Nucleation of superconductivity in a film in a stepped magnetic field

The linearized Ginzburg–Landau operator H = −∂²/∂x² + (−i∂/∂y − A(x))² acts in the continuum strip, with ∂ψ/∂x = 0 at x = 0 and ∂ψ/∂x = 0 at x = 1. The field B = A′ is 2 for 0 < x < 0.5 and 0 for 0.5 < x < 1, and A(0) = 0. Enclose E, the bottom of the spectrum.

Bounds are rounded outwards (lower ones down, upper ones up), and the least values of G and the parabolas' minima are rounded down. Gaps come from the printed numbers.

Here A = 2x and 1 in turn. For ψ = e^(iky)f(x), the potential for f is (A − k)², with lowest level E(k).

From above, take f = 1 on 0 < x < 1. It has ∫f′² = 0.
x | ∫f² | ∫Af² | ∫A²f²
0 to 0.5 | 1/2 | 1/4 | 1/6
0.5 to 1 | 1/2 | 1/2 | 1/2
The best k is ⟨A⟩ ≈ 0.7500, with energy 0 + 0.6667 − 0.5625, so E ≤ 0.105.

At k = 0.8, for any continuous F, expanding ∫(f′ + Ff)² ≥ 0 bounds E(k) by the least of G = F′ − F² + (A − 0.8)².
x | F | G | least
0 to 0.25 | −0.04x | 0.6 − 3.2x + 3.9984x² | 0.049
0.25 to 0.5 | −0.02 + 0.04x | 0.6796 − 3.1984x + 3.9984x² | 0.039
0.5 to 0.75 | 0 | 0.04 | 0.040
0.75 to 1 | 0 | 0.04 | 0.040
The boundary terms have the right sign, as F(0) = 0 ≥ 0 and F(1) = 0 ≤ 0, so E(0.8) ≥ 0.039, against an uncertified estimate of 0.106.

A ranges from 0 to 1, and beyond those k the potential only rises. In between, E(k) − k² is a minimum of functions linear in k, so it's concave and lies above its chords. Fine step potentials bound E(k) at each node:
k | E(k) ≥ | parabola below E back to the last node (rounded) | its minimum
0 | 0.652 | – | –
0.7 | 0.106 | k² − 1.4800k + 0.6520 | 0.106 at 0.7
1 | 0.161 | k² − 1.5167k + 0.6777 | 0.102 at 0.76
The weakest stretch, 0.7 to 1, gives E ≥ 0.102.

Finite elements at k = 0.754 give E ≤ 0.103563. Adding nodes where the bound is weakest, with each E(k) bounded to five places:
nodes | weakest k | lower | gap/max abs(B) | seconds
2 | 0.75 | 0.0968 | 0.0034 | 0.02
4 | 0.75 | 0.103508 | 2.8e-5 | 0.04
With 4 nodes, the parabolas stay above the unrounded upper bound outside [0.7, 1], so any minimizing k lies there.

At k = 0.754, ⟨x⟩ ≈ 0.50, ⟨(A − k)²⟩ ≈ 0.103 and E″ ≈ 1.9, and the regions hold 0.4941 and 0.5059 of the state (uncertified).